Frustrating spins 1 on a strip of 6 edge-sharing triangles

All 8 sites have spin s = 1. H = Σ J Sᵢ·Sⱼ over 13 bonds:
J = 2 on 1–3, 2–4, 5–7, 6–8
J = 1 on 1–2, 3–4, 4–5, 5–6, 7–8
J = x on 2–3, 3–5, 4–6, 6–7
As x rises from 0, bound the first point x* at which the ground state's total spin changes.

Bounds are rounded outwards (lower ones down, upper ones up), and the intercepts and slopes of the states' lines are rounded up. Percentages come from the printed bounds.

Write H = A + xB. For x ≤ 0, Lieb–Mattis applies to the sublattices {1,4,6,7} and {2,3,5,8}, of spins 4×1 = 4 and 4×1 = 4, so S = 0. Let E be the lowest energy with S = 0, and F that of the other 8 sectors. Certified diagonalization (<0.1 s) gives, at x = 0:
S | multiplets | energy ≥ | slope ⟨B⟩ ≤
0 | 91 | −18.919 | 2.632
1 | 232 | −17.758 | 3.049
2 | 280 | −15.835 | 3.095
3 | 238 | −13.012 | 3.343
The 5 sectors left out have energy ≥ −9.457.

Split B into solvable pieces, with S(…) summing spins:
  S₃·S(2,5) ≥ −1×(2 + 1) = −3; likewise S₆·S(4,7)
So B ≥ −2×3 = −6. By Weyl, F ≥ −17.758 − 6x while E's state at x = 0 gives E ≤ −18.918 + 2.632x, so x* ≥ 1.16/8.632 ≥ 0.134.

E and F are concave, so they lie above their chords and below their states' lines ⟨A⟩ + x⟨B⟩. The spin holds while one of E's lines is under F's chords, and has changed once one of F's lines is under E's chords. A coarse scan first finds the spin changed at x = 2, so start there.
x = 2: E ≥ −19.251 with line −11.001 − 4.124x, and F ≥ −19.319 (S = 1) with line −10.943 − 4.187x.
  −18.918 + 2.632x minus F's chord is −1.16 at 0 and 5.665 at 2, so x* ≥ 2×1.16/6.825 ≥ 0.33.
  −10.943 − 4.187x minus E's chord is 7.976 at 0 and −0.066 at 2, so x* ≤ 2×7.976/8.042 ≤ 1.99.
x = 1: E ≥ −17.483 with line −17.51 + 0.028x, and F ≥ −16.308 (S = 1) with line −15.77 − 0.537x.
  [0, 1] is safe: at worst, where two of E's lines meet at 1.408/2.604, −17.494 < −16.974.
  −17.51 + 0.028x minus F's chord is −1.174 at 1 and 1.865 at 2, so x* ≥ 1 + 1×1.174/3.039 ≥ 1.38.
  −10.943 − 4.187x minus E's chord is 2.353 at 1 and −0.066 at 2, so x* ≤ 1 + 1×2.353/2.419 ≤ 1.98.
x = 1.7: E ≥ −18.216 with line −13.869 − 2.556x, and F ≥ −18.12 (S = 1) with line −11.654 − 3.802x.
  [1, 1.7] is safe: at worst, at 1.7, −18.214 < −18.120.
  −13.869 − 2.556x minus F's chord is −0.0942 at 1.7 and 0.338 at 2, so x* ≥ 1.7 + 0.3×0.0942/0.4322 ≥ 1.76.
  −10.943 − 4.187x minus E's chord is 0.1551 at 1.7 and −0.066 at 2, so x* ≤ 1.7 + 0.3×0.1551/0.2211 ≤ 1.92.
x = 1.8: E ≥ −18.505 with line −12.705 − 3.221x, and F ≥ −18.507 (S = 1) with line −11.422 − 3.935x.
  −12.705 − 3.221x minus F's chord is −0.0607 at 1.7 and 0.0042 at 1.8, so x* ≥ 1.7 + 0.1×0.0607/0.0649 ≥ 1.7935.
  −11.422 − 3.935x minus E's chord is 0 at 1.8 and −0.041 at 2, so x* ≤ 1.8 + 0.2×0/0.041 ≤ 1.8000.
x = 1.795: E ≥ −18.4885 with line −12.7622 − 3.19x, and F ≥ −18.4865 (S = 1) with line −11.4343 − 3.9287x.
  [1.7, 1.795] is safe: at worst, at 1.795, −18.488 < −18.487.
  −12.7622 − 3.19x minus F's chord is −0.00175 at 1.795 and 0.0028 at 1.8, so x* ≥ 1.795 + 0.005×0.00175/0.00455 ≥ 1.7969.
  −11.4343 − 3.9287x minus E's chord is 0.0021835 at 1.795 and −0.00096 at 1.8, so x* ≤ 1.795 + 0.005×0.0021835/0.0031435 ≤ 1.7985.

So 1.7969 ≤ x* ≤ 1.7985. The width is 0.089% of the lower end, and Weyl's bound reached 7.5% of that end. Classical spins start to cant near 0.359. Further diagonalization finds a ground state with S = 1 at x = 1.81 and 2; S = 0 at x = 3, 5 and 10.